O(3) quantum rotors on the face-centred cubic lattice

Each site of the infinite face-centred cubic lattice has a unit vector n with 3 components, whose squared angular momentum L² has levels l(l + 1). A site has 12 neighbours.
H = ½ Σ L_i² − (2/3) Σ_⟨ij⟩ n_i·n_j.
Bound the ground-state energy per site, e.

Bounds are rounded outwards (lower ones down, upper ones up). Gaps come from the printed bounds.

Write the coupling as −4n·γn, where the matrix γ has 1/12 on bonds. Then −1 ≤ γ ≤ 1, and dropping L² gives e ≥ −4. Next give each bond the share |γ_ij| of its ends' kinetic energy. Its ground state is rotation invariant, and there it is |γ_ij| times the pendulum L² − 8 cos θ, with cos θ = n_i·n_j, which is tridiagonal on the zonal harmonics C_l, since cos θ C_l = ((l + 1)C_(l+1) + l C_(l−1))/(2l + 1). Its off-diagonal entries are negative, so putting any positive numbers in place of the C_l bounds it by the least ratio of a row's value to its C_l. Successive ratios C_l/C_(l−1) = 0.565, 0.338, 0.219, 0.178, 1, 1, … give at least −4.523. The shares add up to ½ per site, so e ≥ −2.262.

Completing a square gives L_i² ≥ div F_i − F_i² for any tangent field F_i. For a matrix B = b(γ), let F_i be the part of (Bn)_i tangent to the sphere, and s = n_i·(Bn)_i. Then L_i² ≥ 2(B_ii − s) + s² − (Bn)_i², and s² − 2s ≥ −1. What is left of H is a quadratic form in unit vectors, which its extreme eigenvalue bounds, so
e ≥ tr b − 1/2 − ½ max(b² + 8γ),
with the trace taken per site and the maximum over −1 ≤ γ ≤ 1. Closed walks give tr γ² = 12/12² = 1/12, tr γ³ = 48/12³ = 1/36, tr γ⁴ = 540/12⁴, tr γ⁵ = 4320/12⁵ and tr γ⁶ = 42240/12⁶, while tr γ = 0.
b = 2.31 − 1.73γ has tr b = 2.31 and b² + 8γ = 5.3361 + 0.0074γ + 2.9929γ² ≤ 8.337, so e ≥ −2.359.
b = 2.82 − 1.56γ − 1.17γ² has tr b = 2.7225 and b² + 8γ = 7.9524 − 0.7984γ − 4.1652γ² + 3.6504γ³ + 1.3689γ⁴ ≤ 8.009, so e ≥ −1.782.
b = 2.83 − 1.43γ − 0.78γ² − 0.52γ³ has tr b ≈ 2.75056 and b² + 8γ = 8.0089 − 0.0938γ − 2.3699γ² − 0.7124γ³ + 2.0956γ⁴ + 0.8112γ⁵ + 0.2704γ⁶ ≤ 8.01, so e ≥ −1.755.
The spherical model's b = √(8 − 8γ) has tr b ≥ 2.7868 by Gauss quadrature, so e ≥ −1.714, which is the spin-wave energy less 1/2.

From above, independent rotors with |ψ|² = exp(κ cos θ) have ⟨cos θ⟩ = m(κ) = coth κ − 1/κ and energy ¼κm − 4m². At κ = 5.1, m = 0.8040 and e ≤ −1.560. If |ψ|² is the distribution of the directions of correlated Gaussian vectors, the bound is only −1.062.

The table collects the lower bounds, by the degree of b. Gaps to −1.560 are relative to the best trial state's |e|, 1.560.
method | e ≥ | gap | seconds
single bonds | −2.262 | 45% | –
degree 1 | −2.359 | 51% | 0.003
degree 2 | −1.782 | 14% | 0.006
degree 3 | −1.755 | 13% | 0.007
degree 5 | −1.722 | 10% | 0.01
degree 8 | −1.715 | 9.9% | 0.07
square root | −1.714 | 9.9% | 0.08
So −1.714 ≤ e ≤ −1.560. Second-order perturbation theory gives −(6 × 4/9)/6 ≈ −0.444, above a trial state. Spin waves give −4 + 2.787 ≈ −1.21, above a trial state.

With N components, the coupling scaled as N(N − 1), and the better lower bound's gap relative to the size of the upper bound:
N | factor | e ≥ (bonds) | e ≥ (square root) | e ≤ | state | gap
2 | 1/3 | −0.791 | −0.654 | −0.576 | product | 14%
5 | 10/3 | −7.29 | −5.16 | −4.80 | product | 7.5%
9 | 12 | −25.65 | −17.39 | −16.41 | product | 6.0%
16 | 40 | −84.48 | −55.94 | −53.25 | product | 5.1%
32 | 496/3 | −346.62 | −226.03 | −216.92 | Gaussian | 4.2%